Cluster expansion of a lattice gas on the spinel cation lattice: how to share the energy among clusters

The infinite spinel cation lattice has sites (1,1,−3), (3,−1,−1) of type A and (0,0,0), (2,2,0), (2,0,2), (0,2,2) of type B, repeated with periods (4,4,0), (4,0,4) and (0,4,4), with metric R² = x² + y² + z². Each site has an occupation n = 0 or 1, and H = Σ V nᵢnⱼ + Σ W nᵢnⱼnₖ + Σ Y nᵢnⱼnₖnₗ − Σ μ nᵢ, counting each pair once, with couplings labelled by symmetry class. W acts on every image of the equilateral triangle (0,0,0), (2,2,0), (2,0,2) (4/3 per site). Y acts on every image of the regular tetrahedron (0,0,0), (2,2,0), (2,0,2), (0,2,2) (1/3 per site).

class | R² | example | pairs per site
1 | 8 | (0,0,0) to (2,2,0), B–B | 2
2 | 11 | (−3,1,1) to (0,0,0), A–B | 4
3 | 12 | (−1,3,−1) to (−3,1,1), A–A | 2/3

Bound the ground-state energy per site, E₀, for (V₁, V₂, V₃, W, Y, μ) = (4, 3, 1, −1, 1, 5), (3, 2, 2, 2, −1, 17) and (8, 7, 4, −3, −3, 10).

With spatial averages θ = ⟨n⟩, P = ⟨nᵢnⱼ⟩, T = ⟨nᵢnⱼnₖ⟩ and U = ⟨nᵢnⱼnₖnₗ⟩, the energy per site is E = 2V₁P₁ + 4V₂P₂ + (2/3)V₃P₃ + (4/3)WT + (1/3)YU − (1/3)μθ_A − (2/3)μθ_B. If a cluster's energy ε averages to E over its symmetry images, then E₀ ≥ min ε. Equal shares divide each coefficient by the number of such terms in the cluster. Optimized shares, from a linear program, move weight between terms that are congruent under the lattice's symmetries. Consistent marginals also allow differences of congruent products that are not in H, which average to zero too. Every bound is checked exactly on all states. The clusters need not be nested, and a site's letter also stands for its value.

sites | cluster | terms in θ_A, θ_B, P₁, P₂, P₃, T, U | states up to symmetry
8 | a (1,1,−3), b (3,−1,−1), c (0,0,0), d (2,2,0), e (1,−3,1), f (5,1,1), g (2,0,2), k (0,2,2) | 4, 4, 6, 9, 3, 4, 1 | 80
10 | a (1,1,−3), b (3,−1,−1), c (−1,3,−1), d (0,0,0), e (2,2,0), f (1,−3,1), g (−3,1,1), k (2,0,2), l (0,2,2), m (−1,−1,3) | 6, 4, 6, 15, 6, 4, 1 | 240
13 | a (1,1,−3), b (0,−2,−2), c (−2,0,−2), d (3,−1,−1), e (−1,3,−1), f (−2,−2,0), g (0,0,0), k (2,2,0), l (1,−3,1), m (−3,1,1), o (2,0,2), p (0,2,2), r (−1,−1,3) | 6, 7, 12, 24, 6, 8, 2 | 860

For (4, 3, 1, −1, 1, 5), take particles only at (1,1,−3), (6,0,−2), (−2,−2,0), (4,4,0), (−2,6,0), (4,−2,2), (0,2,2), (−5,3,3), (−2,0,6), with periods (8,−4,4), (4,8,−4), (−4,4,8) (42-site cell, space group R-3). Its moments (θ_A, θ_B, P₁, P₂, P₃, T, U) are (1/7, 1/4, 0, 0, 1/28, 0, 0), so E₀ ≤ −22/21. The table gives a lowest state of each cluster under equal shares, and its lower bounds. Gaps, in brackets, are relative to the ordering energy (a uniformly random configuration’s energy minus this one’s), 121/48 + 22/21 = 1199/336. An entry “same” repeats the bound to its left.

sites | lowest state | equal | optimized | marginals
8 | 10001101 | −25/12 (29%) | −5/4 (5.7%) | −6/5 (4.3%)
10 | 0000111001 | −13/9 (11%) | −6/5 (4.3%) | −7/6 (3.3%)
13 | 0010000110001 | −88/63 (9.8%) | −7/6 (3.3%) | same

So −7/6 ≤ E₀ ≤ −22/21. On 8 sites equal shares pick 10001101, which, averaged over the cluster's symmetries, gives ⟨b⟩ = 0 but ⟨a⟩ = 1, although these are congruent. On 8 sites optimized shares still allow 00011000 (3/4) and 01000001 (1/4), which give ⟨ag⟩ = 1/4 but ⟨ak⟩ = 0.

For (3, 2, 2, 2, −1, 17), take particles only at (3,3,−5), (1,1,−3), (6,0,−2), (2,4,−2), (0,6,−2), (3,−1,−1), (7,3,−1), (0,−8,0), (−2,−2,0), (6,−2,0), (−8,0,0), (0,0,0), (−6,2,0), (4,4,0), (−2,6,0), (6,6,0), (2,10,0), (9,5,1), (4,−2,2), (0,2,2), (−2,4,2), (3,−5,3), (−5,3,3), (3,3,3), (1,1,5), (−2,0,6), (0,2,10), with periods (4,4,8), (−4,8,4), (8,8,−8) (54-site cell, space group P3₁). Its moments are (1/2, 1/2, 1/6, 7/36, 1/4, 0, 0), so E₀ ≤ −101/18. Gaps, in brackets, are relative to the ordering energy, −209/48 + 101/18 = 181/144.

sites | lowest state | equal | optimized | marginals
8 | 11001101 | −43/6 (124%) | −107/18 (27%) | −103/18 (8.8%)
10 | 1000011110 | −193/30 (65%) | −103/18 (8.8%) | same
13 | 0110100111101 | −415/63 (78%) | −103/18 (8.8%) | same

So −103/18 ≤ E₀ ≤ −101/18. On 8 sites equal shares pick 11001101, which gives ⟨c⟩ = 0 but ⟨k⟩ = 1.

For (8, 7, 4, −3, −3, 10), take the structure found for (4, 3, 1, −1, 1, 5). Its moments are (1/7, 1/4, 0, 0, 1/28, 0, 0), so E₀ ≤ −43/21. Gaps, in brackets, are relative to the ordering energy, 293/48 + 43/21 = 913/112.

sites | lowest state | equal | optimized | marginals
8 | 10001101 | −25/6 (26%) | −5/2 (5.5%) | −20/9 (2.1%)
10 | 0000111000 | −25/9 (9.0%) | −20/9 (2.1%) | −13/6 (1.5%)
13 | 0010000110001 | −18/7 (6.4%) | −13/6 (1.5%) | same

So −13/6 ≤ E₀ ≤ −43/21.

The linear programs for the two largest clusters took 0.1 s on 10 sites and 0.3 s on 13 sites.